Lattice gas on the triangular bilayer, with V₁, V₁′ and V₂

The infinite triangular bilayer consists of the integer points (x, y, z) with z = 0 or 1, with metric R² = x² + xy + y² + z². Each site has an occupation n = 0 or 1, and H = Σ V nᵢnⱼ, counting each pair once, with couplings labelled by symmetry class.

class | R² | example | pairs per site
1 | 1 | (0,0,0) to (1,0,0), Δz = 0 | 3
1′ | 1 | (0,0,0) to (0,0,1), Δz = ±1 | 1/2
2 | 2 | (0,0,0) to (1,0,1) | 3

Bound the least energy per site E₀ at each density θ from 0 to 1/2, for (V₁, V₁′, V₂) = (20, 3, 9), (3, −3, 1) and (10, 8, 1).

With spatial averages θ = ⟨n⟩ and P = ⟨nᵢnⱼ⟩, the energy per site is E = 3V₁P₁ + (1/2)V₁′P₁′ + 3V₂P₂. An inequality that holds in every state of a small cluster can be averaged over all the cluster's symmetry images. That makes it a linear constraint on these moments in any configuration, periodic or not. Below, a, b, c, … are the values on a cluster's sites, in order, and brackets give the classes of their pairs. Coexisting domains of two structures attain the chord between their points (θ, E). Kanamori's method proves a chord to be E₀ by writing E minus the chord as a sum of nonnegative terms.

For (20, 3, 9), E = 60P₁ + (3/2)P₁′ + 27P₂. A search of periodic cells suggests these structures, with moments (θ, P₁, P₁′, P₂):
I: the empty lattice; (0, 0, 0, 0); E = 0
II: particles only at (0,0,1), with periods (1,1,0), (−1,2,0) (6-site cell); (1/6, 0, 0, 0); E = 0
III: particles only where x − y ≡ 0 mod 3 (6-site cell); (1/3, 0, 1/3, 0); E = 1/2
IV: particles only at (0,0,0), (1,0,0), (0,0,1), with periods (1,1,0), (−1,2,0) (6-site cell); (1/2, 1/6, 1/3, 1/6); E = 15

Chord I–II is exact, as E = 60P₁ + (3/2)P₁′ + 27P₂ ≥ 0.
On the 6-site cluster a (0,0,0), b (1,0,0), c (0,1,0), d (0,0,1), e (1,0,1), f (0,1,1) [ab, ac, bc, de, df, ef in class 1; ad, be, cf in 1′; ae, af, bd, bf, cd, ce in 2], the integer N = a+b+c+d+e+f has ⟨N⟩ = 6θ and ⟨N²⟩ = 6θ + 12P₁ + 6P₁′ + 12P₂, so (N−1)(N−2) ≥ 0 gives L₁ = 1 − 6θ + 6P₁ + 3P₁′ + 6P₂ ≥ 0.
Chord II–III is exact, as E − (3θ − 1/2) = (1/2)L₁ + 57P₁ + 24P₂ ≥ 0.
On the triangle a (0,0,0), b (0,1,0), c (1,0,1) [ab in 1; ac, bc in 2], (a+b+c−1)(a+b+c−2) ≥ 0 gives L₂ = 1 − 3θ + P₁ + 2P₂ ≥ 0.
On (0,0,0), (1,0,0), (0,1,0) [all pairs in class 1], (a+b+c−1)(a+b+c−2) ≥ 0 gives L₃ = 1 − 3θ + 3P₁ ≥ 0.
On the sites of L₁, N = a+b+c+d+e+f has ⟨N⟩ = 6θ and ⟨N²⟩ = 6θ + 12P₁ + 6P₁′ + 12P₂, so (N−2)(N−3) ≥ 0 gives L₄ = 1 − 4θ + 2P₁ + P₁′ + 2P₂ ≥ 0.
Chord III–IV is exact, as E − (87θ − 57/2) = 12L₂ + 15L₃ + (3/2)L₄ ≥ 0.

So at chemical potential μ the ground state has θ = 1/6 for 0 < μ < 3 and θ = 1/3 for 3 < μ < 87. A linear program at fixed θ also bounds E₀, starting from the range that the one-site moment leaves each term alone (Fréchet's inequalities). The table gives its bound at the θ of II, III and IV as larger clusters are admitted, and the worst gap there, relative to the 28/3 by which III beats a random arrangement with the same θ, which has E = 59/6.

θ | 1/6 | 1/3 | 1/2 | gap
each term alone (Fréchet) | 0 | 0 | 0 | 161%
plus L on ≤ 3 sites | 0 | 0 | 29/2 | 5.4%
plus L on ≤ 6 sites | 0 | 1/2 | 15 | 0

For (3, −3, 1), E = 9P₁ − (3/2)P₁′ + 3P₂. The candidates are:
I: θ = 0, E = 0
III: θ = 1/3, E = −1/2
V: vacancies only where x − y ≡ 0 mod 3 (6-site cell); (2/3, 1/3, 2/3, 1/3); E = 3

On (0,0,0), (0,0,1) [in class 1′], L₅ = ⟨b(1−a)⟩ = θ − P₁′ ≥ 0.
Chord I–III is exact, as E + (3/2)θ = (3/2)L₅ + 9P₁ + 3P₂ ≥ 0.
Chord III–V is exact, as E − ((21/2)θ − 4) = (3/2)L₂ + (5/2)L₃ + (3/2)L₅ ≥ 0.
So θ = 1/3 for −3/2 < μ < 21/2.

For (10, 8, 1), E = 30P₁ + 4P₁′ + 3P₂. The candidates are:
I: θ = 0, E = 0
II: θ = 1/6, E = 0
VI: particles only where x − y + z ≡ 0 mod 3 (6-site cell); (1/3, 0, 0, 1/6); E = 1/2
VII: particles only where y + z ≡ 0 mod 2 (4-site cell); (1/2, 1/6, 0, 1/3); E = 6

Chord I–II is exact, as E = 30P₁ + 4P₁′ + 3P₂ ≥ 0.
Chord II–VI is exact, as E − (3θ − 1/2) = (1/2)L₁ + 27P₁ + (5/2)P₁′ ≥ 0.
Chord VI–VII is exact, as E − (33θ − 21/2) = 9L₃ + (3/2)L₄ + (5/2)P₁′ ≥ 0.
So θ = 1/6 for 0 < μ < 3 and θ = 1/3 for 3 < μ < 33.

The searches whose results were kept took 0.01 s, with candidate clusters and inequalities already listed.